Is there a gap in a four-state chain with the moves 00 ↔ 21 and 11 ↔ 30?

Each site of an infinite chain has the states |0⟩, |1⟩, |2⟩, |3⟩, and H = Σhᵢ, where hᵢ acts on 2 consecutive sites as 3P₁ + P₂ + P₃, with orthogonal projectors on
P₁: 2|00⟩ − |21⟩
P₂: |11⟩ − 2|30⟩
P₃: |33⟩
Bound Δ, the infimum of the positive spectrum over all finite defects and domain walls between zero-energy states.

All bounds are rounded outwards (lower ones down, upper ones up).

The moves conserve the count N(1) − N(2) + 2N(3). Up to period 3, the repeating patterns on which no term acts are 2, 01, 02, 13, 23, 012, 022, 031, 032, 123 and 223.

On 3 sites, h₁+h₂ splits the strings on which it acts into connected classes:
000 021 210: [[24,−6,−6], [−6,3,0], [−6,0,3]]/5, eigenvalues 0, 3/5, 27/5
001 211 230: [[12,−6,0], [−6,4,−2], [0,−2,4]]/5, characteristic polynomial x(25x² − 100x + 72), eigenvalues 0, (10 − 2√7)/5, (10 + 2√7)/5
002 212 (and 3 more with this spectrum): [[12,−6], [−6,3]]/5, eigenvalues 0, 3
011 030 (and 2 more with this spectrum): [[1,−2], [−2,4]]/5, eigenvalues 0, 1
033 (and 4 more with this spectrum): 1
110 300 321: [[1,−2,0], [−2,16,−6], [0,−6,3]]/5, characteristic polynomial x(25x² − 100x + 27), eigenvalues 0, (10 − √73)/5, (10 + √73)/5
111 130 301: [[2,−2,−2], [−2,4,0], [−2,0,4]]/5, eigenvalues 0, 4/5, 6/5
311 330: [[1,−2], [−2,9]]/5, characteristic polynomial 5x² − 10x + 1, eigenvalues (5 − 2√5)/5, (5 + 2√5)/5
333: 2

Lower bounds. Let εₘ be the least nonzero level of m consecutive terms with open ends. Terms more than 1 apart commute, so their products are ≥ 0, and ‖h‖ ≤ 3. Squaring the block and adding its translates, as Knabe did, then gives Δ ≥ (mεₘ − 3)/(m − 1), which no length below makes positive. A semidefinite program also looks for a γ for which H² − γH splits into positive m-term pieces and positive distant products, so Δ ≥ γ.
m | largest matrix | εₘ ≥ | in the class of | unknowns in the program | γ | seconds
2 | 3 | 0.1055 | 311 | 3 | fails (≈ −1.8) | 0.02
3 | 5 | 0.0834 | 3111 | 28 | fails (≈ −0.11) | 0.07
4 | 8 | 0.0392 | 31110 | 192 | none | 0.4
5 | 13 | 0.0340 | 311101 | – | not run | 0.4

Upper bounds. H maps a finite defect in such patterns only to other shapes and positions of it, and any positive level among these is at least Δ (z is the Bloch phase per step, tried at ±1). A search of hundreds of defects for low levels gave these examples:
- …222 1 222… and …222 00 222… form a closed class, which stays in place. On it 5H = [[3,−6], [−6,12]]. Here there is 1 zero mode, and the next level is 3.
- …222 311 222… and …222 330 222… form a closed class, which stays in place. On it 5H = [[1,−2], [−2,9]]. Here the lowest level is (5 − 2√5)/5 ≤ 0.1056.
- …2323 0 0101… and …3232 1 1010… form a closed class, which travels in steps of 2. On it 5H = [[16,−2−6z⁻¹], [−2−6z,4]]. Its rank is 1 at z = 1, with null vector (1, 2), but 2 at z = −1. So a band rises continuously from zero, as about 0.48 times the squared change in wave number.

Hence Δ = 0, and no block of any length could give a positive bound.